Testing a 2-RDM bound against second-order perturbation theory: 6 electrons in 5 orbitals of the cation CON(C)[NH3+] with its C1–O–N3–N5 dihedral at 120°

The cation C₂H₉N₂O⁺ (SMILES CON(C)[NH3+], with its heavy atoms numbered from the left), turned about its O–N3 bond so that the dihedral C1–O–N3–N5 is 120° (from 115°). Bond lengths in Å: O–N3 1.40; N3–C4 1.45. We keep 6 electrons in 5 localized RHF/6-31G orbitals, and freeze the other 36. Filled in the mean field: 1 = σ(N3–C4), 2 = σ(O–N3), 3 = sp(N3). Empty: 4 = σ*(O–N3), 5 = σ*(N3–C4).

H = Σ h_pq E_pq + ½ Σ (pq|rs)(E_pq E_rs − δ_qr E_ps), where E_pq = a_p†a_q + b_p†b_q, and a and b annihilate up and down electrons. Our bounds are for this finite model, defined by these rounded integrals, with h_pq = h_qp, (pq|rs) = (qp|rs) = (rs|pq) and all others zero. Repulsion integrals under 15 were replaced by their mean field. All energies are in millihartree.
h11 = −3834, h22 = −3748, h33 = −3571, h44 = −2901, h55 = −2549, h12 = −204, h13 = −174, h14 = 38, h15 = −565, h23 = −124, h24 = 483, h25 = 18, h34 = 27, h35 = −6, h45 = −50
(11|11) = 773, (11|22) = 461, (11|33) = 535, (11|44) = 482, (11|55) = 665, (22|22) = 752, (22|33) = 500, (22|44) = 710, (22|55) = 411, (33|33) = 790, (33|44) = 527, (33|55) = 482, (44|44) = 720, (44|55) = 431, (55|55) = 647
(12|12) = 23, (13|13) = 34, (14|14) = 27, (15|15) = 164, (23|23) = 27, (24|24) = 210, (25|25) = 16, (34|34) = 37, (35|35) = 27, (45|45) = 21
(11|15) = 83, (11|23) = −20, (11|24) = −129, (11|25) = 24, (11|34) = 33, (11|35) = 27, (22|12) = 40, (22|14) = −39, (22|15) = 108, (22|23) = 20, (22|24) = 20, (22|34) = −39, (22|35) = −24, (33|13) = 42, (33|14) = 20, (33|15) = 144, (33|23) = 27, (33|24) = −149, (33|25) = −25, (33|45) = 40, (44|12) = 29, (44|14) = −29, (44|15) = 123, (44|34) = −29, (44|35) = −18, (55|15) = 15, (55|24) = −109, (55|25) = 22, (55|34) = 21, (55|35) = 24
(12|14) = −23, (12|15) = 17, (12|45) = −16, (13|14) = 15, (13|35) = 22, (14|45) = 21, (15|24) = −58, (23|34) = −29, (24|45) = −16, (25|45) = −15

To see why a bound on the energy E of the lowest singlet is loose, we weaken the correlation. Let F = Σ ε_p n_p, where ε is the diagonal of the Fock matrix, and replace H by F + λ(H − F). Does the bound get the energy right to second order in λ, and which conditions make it do so? The variational 2-RDM (two-electron reduced density matrix) lower bound, or bootstrap, is a semidefinite program. Its unknowns are the one- and two-body moments (expectation values), and it minimizes ⟨H⟩ under conditions that the true state meets. The moments that it finds, the minimizer, need not be those of any state. They can be taken real, and averaged over spin rotations. We start with the sum rules ⟨N⟩ = 6, ⟨E_pq N⟩ = 6⟨E_pq⟩ and ⟨S²⟩ = 0, and with ⟨O†O⟩ ≥ 0 for every O that removes two electrons (the P condition), adds two (Q) or moves one (G). At each step we try further conditions, shortlist them by their results, and from that list keep the cheapest that gains at least two thirds as much as the best, as λ → 0 when we aim at weak coupling and otherwise at λ = 1.

For orbital 1, say, α1 = a1†a1, β1 = b1†b1, α1′ = 1 − α1, n1 = E11, m1 = 2 − n1, S1 is its spin, and z1 and s1 project on zero and single occupation. A configuration lists the number of electrons in each orbital. The upper bound comes from a trial state, here the lowest singlet eigenvector, at −14218.456. Its main configurations, with their weights rounded down, are 22200 97.7%, 20220 1.2%, 02202 0.60%, 11211 0.18%, 22020 0.05%, 21120 0.03%. Numbers are computed in floating point unless they are called proved. Proved bounds are rounded outwards. Unproved energies and gains can be off by 1 in their last digit, as we round them so that they add up. Working uses the printed numbers, an expectation value given without working uses the unrounded moments, and a 0 may be a small number rounded.

The ε_p = h_pp + Σ_i [2(pp|ii) − (pi|pi)], summed over filled i, are −1126, −1124, −772, 263 and 360. The mean-field determinant has ⟨H⟩ = −14175.
Second-order perturbation theory lowers the energy by λ² times the sum over excitations of a squared matrix element divided by the rise in F. That is 210²/2774 ≈ 15.90 for 22→44, 164²/2972 ≈ 9.05 for 11→55, 4·58²/2873 ≈ 4.68 for 12→45, 37²/2070 ≈ 0.66 for 33→44, 27²/2264 ≈ 0.32 for 33→55, 27²/2778 ≈ 0.26 for 11→44, 16²/2968 ≈ 0.09 for 22→55 and under 0.01 for the rest, which add up to 30.96.

At λ = 1, ½ and ¼, the lowest singlet's energy less the determinant's, divided by λ², is −43.456, −35.898 and −33.207. The gaps that P, Q and G leave, divided by λ², are 1.122, 0.579 and 0.443. Their limit as λ → 0 comes from another semidefinite program, for the first- and second-order changes in the moments, and is 0.358. It isn't zero, so P, Q and G get even the second-order energy wrong.

Step 1. We aim at weak coupling, and look at λ = ¼, with the lowest eigenvector there as the trial state. We show a few of the moments, rounded, in units of 10⁻⁶. We mostly pick ones that differ a lot from the trial state's, or that a test below depends on.
moment | meaning | trial state | minimizer
m1m2 | holes in σ(N3–C4) times holes in σ(O–N3) | 108 | 237
m1n4 | holes in σ(N3–C4) times electrons in σ*(O–N3) | 132 | 292
m2n5 | holes in σ(O–N3) times electrons in σ*(N3–C4) | 115 | 239
n4n5 | electrons in σ*(O–N3) times electrons in σ*(N3–C4) | 108 | 293
E21² | a pair from σ(N3–C4) to σ(O–N3) | 140 | 281
E41² | a pair from σ(N3–C4) to σ*(O–N3) | −4900 | −9199
E52² | a pair from σ(O–N3) to σ*(N3–C4) | −2645 | −6171
Against the trial state, the minimizer changes the terms of H that move no electrons by +0.029. Among the others, it saves most on moving a pair from σ(N3–C4) to σ*(O–N3) (−0.029), then a pair from σ(O–N3) to σ*(N3–C4) (−0.014).
With K = n4 + n5 electrons excited, ⟨K(K − 1)⟩/⟨K⟩ would be 1 for double excitations alone. It is 1.00 in the trial state and 1.25 in the minimizer, whose excitations come in larger bunches.

To leading order, a double excitation's probability is the square of its amplitude, the moment that moves two electrons from given filled to given empty spin orbitals. So the sum of those squares, divided by half the number of excited electrons, should be at most 1 to that order. It is 0.999 in the trial state and 1.020 in the minimizer, which gets more amplitude than it pays for in excited electrons.

To find the numbered tests, we scan thousands of simple inequalities at the minimizer, and pick a few that it breaks, favouring short ones with a large estimated gain.

Erdahl's T2 condition is ⟨O†O + OO†⟩ ≥ 0 for any sum O of products of a creator followed by two annihilators. The three-body terms cancel.
(1) This tests the amplitude for moving a pair from σ(N3–C4) to σ(O–N3) with the T2 operators u = a2†a1a5 and v = b1†b2a5, writing (u,v) for ⟨u†v + vu†⟩.
(u,u) = ⟨α1α2′α5 + α1′α2α5′⟩ = ⟨½ m1 − ¼ m1m2 − ¼ m1n5 + ¼ m2n5 − ⅓ S1·S2 + ⅓ S1·S5 − ⅓ S2·S5⟩ = ½(572) − ¼(237) − ¼(1055) + ¼(239) − ⅓(−13) + ⅓(−66) − ⅓(12) ≈ 1.1
(v,v) = ⟨β1′β2α5 + β1β2′α5′⟩ = ⟨½ m2 − ¼ m1m2 + ¼ m1n5 − ¼ m2n5 − ⅓ S1·S2 + ⅓ S1·S5 − ⅓ S2·S5⟩ = ½(967) − ¼(237) + ¼(1055) − ¼(239) − ⅓(−13) + ⅓(−66) − ⅓(12) ≈ 607
(u,v) = ⟨a2†b2†b1a1⟩ = ⟨½ E21²⟩ = ½(281) = 140.5
For O = 6u − v, (O,O) = 36(1.1) + 607 − 12(140.5) ≈ −1039, which is impossible. The trial state gives 89.

T1 is like T2, but for products of three annihilators. T2′ extends T2 by letting each of its two squares add its own single annihilators, on any of the same orbitals, to O. Braces limit O to some orbitals. Three sets in braces give the orbitals for each of O's three factors. Doublet or quartet limits O to that spin. We can ask that a few orbitals have a positive reduced density matrix, with only the electron numbers and spins that the other orbitals can complete. Its higher moments are new unknowns, shared with any other condition on those orbitals.
A condition's cost is its number of Lagrange multipliers: one for an equation or inequality, and r(r + 1)/2 for each spin block with r rows, which makes 1000 for P, Q and G.
Several candidates are chosen in advance, with each factor on all the filled or all the empty orbitals. They include two blocks of T2′ that we already expect, together, to get the second order right. To search for good orbitals for another condition, we estimate the gains of many choices at the λ that we look at, solve with up to three of the most promising, and list the best at that λ. Other candidates may just take the orbitals of a numbered test. In all we solve with 13 conditions, and list 11.
condition | cost | gap/λ² at 1 | at ½ | at ¼ | as λ → 0
quartet T1 | 55 | 1.122 | 0.579 | 0.443 | 0.358
density matrix of {1,2,5} | 91 | 0.698 | 0.214 | 0.120 | 0.077
T2 on {4,5}†{1,2,3}{1,2,3} | 192 | 1.122 | 0.579 | 0.443 | 0.358
T1 on {1,2,4,5} | 220 | 0.743 | 0.289 | 0.196 | 0.147
T1 on {1,3,4,5} | 220 | 0.761 | 0.246 | 0.125 | 0.085
T2′ on {1,2,3}†{4,5}{4,5} | 259 | 0.928 | 0.305 | 0.134 | 0.023
T2 on {4,5}†{1,2,3}{4,5} | 378 | 0.796 | 0.281 | 0.170 | 0.124
T2′ on {4,5}†{1,2,3}{1,2,3} | 427 | 1.038 | 0.361 | 0.173 | 0.069
T2′ on {1,2,3}†{4,5}{4,5} plus T2′ on {4,5}†{1,2,3}{1,2,3} | 686 | 0.928 | 0.303 | 0.129 | 0.000
T2′ on {1,2,4,5}†{1,4}{1,5} | 744 | 0.674 | 0.187 | 0.111 | 0.080
T2 on {1,2,3}†{1,2,3}{4,5} | 837 | 0.642 | 0.177 | 0.100 | 0.058
The cheapest that gets the second order right, to these digits, is T2′ on {1,2,3}†{4,5}{4,5} plus T2′ on {4,5}†{1,2,3}{1,2,3}. We keep the density matrix of {1,2,5}.

Step 2. We aim at weak coupling, and look at λ = ¼, with the lowest eigenvector there as the trial state.
moment | meaning | trial state | minimizer
z3 | sp(N3) empty | 32 | 34
m2n4 | holes in σ(O–N3) times electrons in σ*(O–N3) | 1801 | 1816
m3n5 | holes in sp(N3) times electrons in σ*(N3–C4) | 38 | 109
n4n5 | electrons in σ*(O–N3) times electrons in σ*(N3–C4) | 108 | 199
E52² | a pair from σ(O–N3) to σ*(N3–C4) | −2645 | −4639

The ratio of squared amplitudes to excited pairs is now 1.003.

(2) W = S3·S4 − S2·S3 vanishes unless sp(N3) has an unpaired electron. If only orbital 4 has one too, W ≥ −¾, and if only 2 has, W ≥ −¼. If both have, W is 0 in the quartet and ±½√3 in the doublets. So, rounding down, W ≥ −⅞ s3.
⟨⅞ s3 + S3·S4 − S2·S3⟩ = ⅞(0.6) + (−0.9) − 0.6 = −0.975, which is impossible. The trial state gives 0.68. Mixing in 0.975/1.655 ≈ 59% of the trial state would repair it, so alone it can close at most that much of the gap.

(3) This tests the amplitude for moving a pair from σ(O–N3) to sp(N3) with the T1 operators u = a2b2a4, v = a3b3a4 and w = a1b1a4.
(u,u) = ⟨α2β2α4 + α2′β2′α4′⟩ = ⟨½ n4 + z2 − ½ m2n4⟩ = ½(1010) + 429 − ½(1816) = 26
(v,v) = ⟨α3β3α4 + α3′β3′α4′⟩ = ⟨½ n4 + z3 − ½ m3n4⟩ = ½(1010) + 34 − ½(112) = 483
(w,w) = ⟨α1β1α4 + α1′β1′α4′⟩ = ⟨½ n4 + z1 − ½ m1n4⟩ = ½(1010) + 228 − ½(186) = 640
(u,v) = ⟨a3†b3†b2a2⟩ = ⟨½ E32²⟩ = ½(211) = 105.5
(u,w) = ⟨a2†b2†b1a1⟩ = ⟨½ E21²⟩ = ½(172) = 86
(v,w) = ⟨a3†b3†b1a1⟩ = ⟨½ E31²⟩ = ½(122) = 61
For O = 10u − 2v − w, (O,O) = 100(26) + 4(483) + 640 − 40(105.5) − 20(86) + 4(61) = −524, which is impossible. The trial state gives 422.

We solve with 13 conditions, and list 9.
condition | cost | gap/λ² at 1 | at ½ | at ¼ | as λ → 0
(2) alone | 1 | 0.698 | 0.214 | 0.119 | 0.076
T1 on {1,2,3}{4,5}{4,5} | 84 | 0.676 | 0.211 | 0.120 | 0.077
T1 on {1,2,3}{1,2,3}{4,5} | 192 | 0.616 | 0.174 | 0.091 | 0.058
T1 on {1,2,3,4} | 220 | 0.603 | 0.178 | 0.077 | 0.035
T2 on {2,3,4} | 423 | 0.649 | 0.141 | 0.037 | 0.000
T2 on {1,2,3,4}†{2,4}{3,4} | 484 | 0.640 | 0.137 | 0.035 | 0.000
T2′ on {1,2,3}†{4,5}{4,5} plus T2′ on {4,5}†{1,2,3}{1,2,3} | 686 | 0.638 | 0.155 | 0.062 | 0.000
T2′ on {1,2,3,4}†{2,4}{3,4} | 744 | 0.640 | 0.136 | 0.035 | 0.000
T2 on {1,2,3}†{1,2,3}{4,5} | 837 | 0.542 | 0.124 | 0.051 | 0.013
The cheapest that gets the second order right, to these digits, is T2 on {2,3,4}. We keep T2 on {2,3,4}.

Step 3. We aim at full strength, and look at λ = 1. The unit is now 10⁻⁴.
moment | meaning | trial state | minimizer
m1n4 | holes in σ(N3–C4) times electrons in σ*(O–N3) | 30 | 60
n4n5 | electrons in σ*(O–N3) times electrons in σ*(N3–C4) | 24 | 61
E42² | a pair from σ(O–N3) to σ*(O–N3) | −2239 | −2254
E21E54 | electrons from σ(N3–C4) to σ(O–N3) and from σ*(O–N3) to σ*(N3–C4) | 92 | 128
E41E52 | electrons from σ(N3–C4) to σ*(O–N3) and from σ(O–N3) to σ*(N3–C4) | −371 | −232
Against the trial state, the minimizer changes the terms of H that move no electrons by +1.53. Among the others, it saves most on moving two electrons from σ(N3–C4) and σ(O–N3) to σ*(O–N3) and σ*(N3–C4) (−0.55), then a pair from σ(O–N3) to σ*(O–N3) (−0.31), then a pair from σ(N3–C4) to σ*(N3–C4) (−0.24).

(4) This tests the amplitude for moving two electrons from σ(N3–C4) and σ*(O–N3) to σ(O–N3) and σ*(N3–C4) with the T2 operators u = E45a1, v = E21a1 and w = E54a1.
(u,u) = ⟨n5 + ½ m1n4 − ½ m1n5 − ½ n4n5 − 2 S4·S5⟩ = 159 + ½(60) − ½(282) − ½(61) − 2(−2) = 21.5
(v,v) = ⟨½ m2 + z1 − ½ m1m2⟩ = ½(285) + 65 − ½(45) = 185
(w,w) = ⟨n4 − ½ m1n4 + ½ m1n5 − ½ n4n5 − 2 S4·S5⟩ = 306 − ½(60) + ½(282) − ½(61) − 2(−2) = 390.5
(u,v) = ⟨½ E21E54⟩ = ½(128) = 64
(u,w) = ⟨E54²⟩ = 50
(v,w) = ⟨½ E12E54⟩ = ½(16) = 8
For O = 9u − 3v − w, (O,O) = 81(21.5) + 9(185) + 390.5 − 54(64) − 18(50) + 6(8) = −511, which is impossible. The trial state gives 771. So alone it can close at most 511/1282 ≈ 40% of the gap.

condition | cost | gap/λ² at 1 | at ½ | at ¼ | as λ → 0
(4) alone | 1 | 0.640 | 0.140 | 0.037 | 0.000
T1 on {1,2,3}{1,2,3}{4,5} | 192 | 0.577 | 0.124 | 0.034 | 0.000
density matrices of {1,2,4}, {1,3,5}, {1,4,5} and {2,3,4} | 364 | 0.451 | 0.061 | 0.012 | 0.000
T2 on {4,5}†{1,2,3}{4,5} | 378 | 0.581 | 0.124 | 0.035 | 0.000
quartet T2 on {1,2,3,4}†{1,3,4,5}{2,3,4,5} | 820 | 0.158 | 0.026 | 0.006 | 0.000
T2 on {1,2,3}†{1,2,3}{4,5} | 837 | 0.508 | 0.100 | 0.029 | 0.000
all of T1 | 875 | 0.192 | 0.028 | 0.006 | 0.000
We keep quartet T2 on {1,2,3,4}†{1,3,4,5}{2,3,4,5}.

Step 4. We aim at full strength, and look at λ = 1. The unit is now 10⁻⁵.
moment | meaning | trial state | minimizer
n4 | electrons in σ*(O–N3) | 2965 | 2990
n5 | electrons in σ*(N3–C4) | 1515 | 1536
m3n5 | holes in sp(N3) times electrons in σ*(N3–C4) | 112 | 131
E42² | a pair from σ(O–N3) to σ*(O–N3) | −22391 | −22443
E51E42 | electrons from σ(N3–C4) to σ*(N3–C4) and from σ(O–N3) to σ*(O–N3) | 8540 | 8812
Against the trial state, the minimizer changes the terms of H that move no electrons by +0.438. Among the others, it saves most on moving two electrons from σ(N3–C4) and σ(O–N3) to σ*(O–N3) and σ*(N3–C4) (−0.315), then a pair from σ(O–N3) to σ*(O–N3) (−0.109).

We solve with 7 conditions, and list 6.
condition | cost | gap/λ² at 1 | at ½ | at ¼ | as λ → 0
quartet T1 | 55 | 0.158 | 0.026 | 0.006 | 0.000
T1 on {1,2,3}{1,2,3}{4,5} | 192 | 0.158 | 0.026 | 0.006 | 0.000
T2′ on {1,2,3}†{4,5}{4,5} | 259 | 0.151 | 0.023 | 0.005 | 0.000
doublet T1 | 820 | 0.112 | 0.020 | 0.004 | 0.000
T2 on {1,2,3}†{1,2,3}{4,5} | 837 | 0.158 | 0.026 | 0.006 | 0.000
T2 on {1,2,4,5}†{1,4,5}{2,3,4,5} | 3906 | 0.120 | 0.020 | 0.004 | 0.000
We keep doublet T1.

At λ = 1 the gap is now 0.112, and the error in the second-order energy has gone from 0.358 to 0.000. Leaving out each addition in turn would lose 0.001, 0.000, 0.080 and 0.046 at λ = 1. For comparison, P, Q and G would leave 0.198 with all of T1 at a cost of 875, or 0.008 with all of T2′ at a cost of 10455.

For the conditions that we kept, the Lagrange multipliers write H as a constant plus terms with nonnegative expectation values (a sum-of-squares certificate, too long to print). Rounding them and the trial state, checking in exact arithmetic and rounding the result outwards proves −14218.569 ≤ E ≤ −14218.456.
Evaluating the certificate in the trial state shows where the remaining gap is, rounded so as to add up: 0.001 in P, 0.009 in Q, 0.064 in G, 0.001 in the density matrix of {1,2,5}, 0.023 in quartet T2 on {1,2,3,4}†{1,3,4,5}{2,3,4,5} and 0.014 in doublet T1. The other condition has under 0.001.